Critical couplings of the tail (r − 2)²/r⁸ outside a hard core in two dimensions, from Birman–Schwinger traces

In the continuum in two dimensions, H = −∇² − g v(r) (ħ = 1, mass ½), with v(r) = (r − 2)²/r⁸ outside a hard core at r = 1, where the wavefunction vanishes. Bound states with |m| = 1 appear at couplings g₁ < g₂ < …. Bound the first two from the sums Tₙ = Σⱼ gⱼ⁻ⁿ, then repeat for |m| = 2 and for |m| = 3.

Bounds are rounded outwards (lower ones down, upper ones up). Percentages come from the printed numbers.

At zero energy the decaying radial function is f/r, with f″ − f′/r = −g v f and f(∞) = 1. It fits the core when the Jost function D(g) = f(1) vanishes. In f = Σ(−g)ⁿfₙ, with f₀ = 1, the step from v fₙ to fₙ₊₁ turns r^(−p) into r^(2−p)/((p − 2)p). With D = Σ(−g)ⁿdₙ:

v f₀ = 1/r⁶ − 4/r⁷ + 4/r⁸
f₁ = 1/(24r⁴) − 4/(35r⁵) + 1/(12r⁶)
d₁ = 1/24 − 4/35 + 1/12 = 3/280 ≈ 0.01071429
v f₁ = 1/(24r¹⁰) − 59/(210r¹¹) + 99/(140r¹²) − 83/(105r¹³) + 1/(3r¹⁴)
f₂ = 1/(1920r⁸) − 59/(20790r⁹) + 33/(5600r¹⁰) − 83/(15015r¹¹) + 1/(504r¹²)
d₂ = 1/1920 − 59/20790 + 33/5600 − 83/15015 + 1/504 = 2777/86486400 ≈ 0.00003210909
d₃ ≈ 4.562500×10⁻⁸, d₄ ≈ 3.811478×10⁻¹¹, d₅ ≈ 2.102172×10⁻¹⁴, d₆ ≈ 8.232358×10⁻¹⁸

Decimals are shown rounded, and later steps use unrounded values. D is the determinant Π(1 − g/gⱼ) of a positive kernel, so T₁ = d₁, T₂ = d₁T₁ − 2d₂, and so on by Newton's identities:

T₂ = 9/78400 − 2777/43243200 = 1531/30270240 ≈ 0.00005057773
T₃ = 1531/2825222400 − 2777/8072064000 + 118957/869092224000 = 16971/50697046400 ≈ 3.347532×10⁻⁷
T₄ ≈ 3.586642×10⁻⁹ − 1.624005×10⁻⁹ + 4.888393×10⁻¹⁰ − 1.524591×10⁻¹⁰ ≈ 2.299017×10⁻⁹
T₅ ≈ 1.588804×10⁻¹¹, T₆ ≈ 1.099309×10⁻¹³

Positivity means Tₙ^(−1/n) < g₁ < Tₙ₋₁/Tₙ. By Bonferroni's inequalities, the first zero of D cut off at order n is a lower bound for odd n and an upper one for even n. A validated node count gives 144.483756 < g₁ < 144.483757, and brackets give each printed bound's relative error, from the middle of that interval.

n | Tₙ^(−1/n) | Tₙ₋₁/Tₙ | zero at order n
1 | 93 (36%) | none | 93 (36%)
2 | 140.6 (2.7%) | 212 (47%) | none
3 | 144.02 (0.32%) | 151.1 (4.6%) | 140.9 (2.5%)
4 | 144.415 (0.048%) | 145.7 (0.84%) | 144.82 (0.23%)
5 | 144.472 (0.0081%) | 144.71 (0.16%) | 144.465 (0.013%)
6 | 144.4818 (0.0014%) | 144.528 (0.031%) | 144.48455 (0.00055%)

Four traces also define a 2×2 Ritz problem, (T₁ − gT₂)(T₃ − gT₄) = (T₂ − gT₃)², or g² − 1825.236g + 243767.7 = 0. Its roots G₁ ≈ 145.087 and G₂ ≈ 1680.15 give g₁ ≤ 145.09, 2.0 times closer than T₃/T₄, and g₂ ≤ 1681. Taking G₂⁻⁴ ≈ 1.25×10⁻¹³ out of T₄ raises that trace's bound from 144.4157 to g₁ ≥ 144.4176, which removes 2.8% of its error. Taking G₁⁻² ≈ 0.000047505 out of T₂ gives g₂ ≥ 570, which is 19% below the node count's g₂ ≈ 699.47.

For |m| = 2, the divisor is (p − 2)(p + 2):
v f₀ = 1/r⁶ − 4/r⁷ + 4/r⁸
f₁ = 1/(32r⁴) − 4/(45r⁵) + 1/(15r⁶)
d₁ = 1/32 − 4/45 + 1/15 = 13/1440 ≈ 0.009027778
v f₁ = 1/(32r¹⁰) − 77/(360r¹¹) + 197/(360r¹²) − 28/(45r¹³) + 4/(15r¹⁴)
f₂ = 1/(3072r⁸) − 77/(42120r⁹) + 197/(50400r¹⁰) − 28/(7425r¹¹) + 1/(720r¹²)
d₂ = 1/3072 − 77/42120 + 197/50400 − 28/7425 + 1/720 = 49787/2075673600 ≈ 0.00002398595
d₃ ≈ 3.057387×10⁻⁸, d₄ ≈ 2.305374×10⁻¹¹
T₂ = 169/2073600 − 49787/1037836800 = 13919/415134720 ≈ 0.00003352887
T₃ = 13919/45984153600 − 49787/229920768000 + 1074424289/11713972631961600 ≈ 1.778730×10⁻⁷
T₄ ≈ 1.6057981×10⁻⁹ − 8.042219×10⁻¹⁰ + 2.760141×10⁻¹⁰ − 9.22150×10⁻¹¹ ≈ 9.853753×10⁻¹⁰
Then g² − 2094.616g + 344078.9 = 0, so 178.48 ≤ g₁ ≤ 179.7 and, from T₂, 625 ≤ g₂ ≤ 1915.

For |m| = 3, the divisor is (p − 2)(p + 4):
v f₀ = 1/r⁶ − 4/r⁷ + 4/r⁸
f₁ = 1/(40r⁴) − 4/(55r⁵) + 1/(18r⁶)
d₁ = 1/40 − 4/55 + 1/18 = 31/3960 ≈ 0.007828283
v f₁ = 1/(40r¹⁰) − 19/(110r¹¹) + 221/(495r¹²) − 254/(495r¹³) + 2/(9r¹⁴)
f₂ = 1/(4480r⁸) − 19/(14850r⁹) + 221/(79200r¹⁰) − 254/(92565r¹¹) + 1/(972r¹²)
d₂ = 1/4480 − 19/14850 + 221/79200 − 254/92565 + 1/972 ≈ 0.00001894591
d₃ ≈ 2.233489×10⁻⁸, d₄ ≈ 1.567253×10⁻¹¹
T₂ = 961/15681600 − 212131/5598331200 = 65473/2799165600 ≈ 0.00002339018
T₃ ≈ 1.831050×10⁻⁷ − 1.483140×10⁻⁷ + 6.700468×10⁻⁸ ≈ 1.017957×10⁻⁷
T₄ ≈ 7.9688545×10⁻¹⁰ − 4.4314842×10⁻¹⁰ + 1.7484387×10⁻¹⁰ − 6.269011×10⁻¹¹ ≈ 4.658908×10⁻¹⁰
Then g² − 2366.953g + 466966.7 = 0, so 215.24 ≤ g₁ ≤ 217.3 and, from T₂, 674 ≤ g₂ ≤ 2150.

In these two cases node counts give g₁ ≈ 178.62 and 215.48, and g₂ ≈ 771.67 and 843.19, so g₂/g₁ goes from 4.84 to 4.32 and 3.91. Bargmann's 1/T₁ now falls short of g₁ by 38% and 41%, and T₂^(−1/2) by 3.3% and 4.0%. Since 217.3 < 570, the first |m| = 3 level binds before the second |m| = 1 level.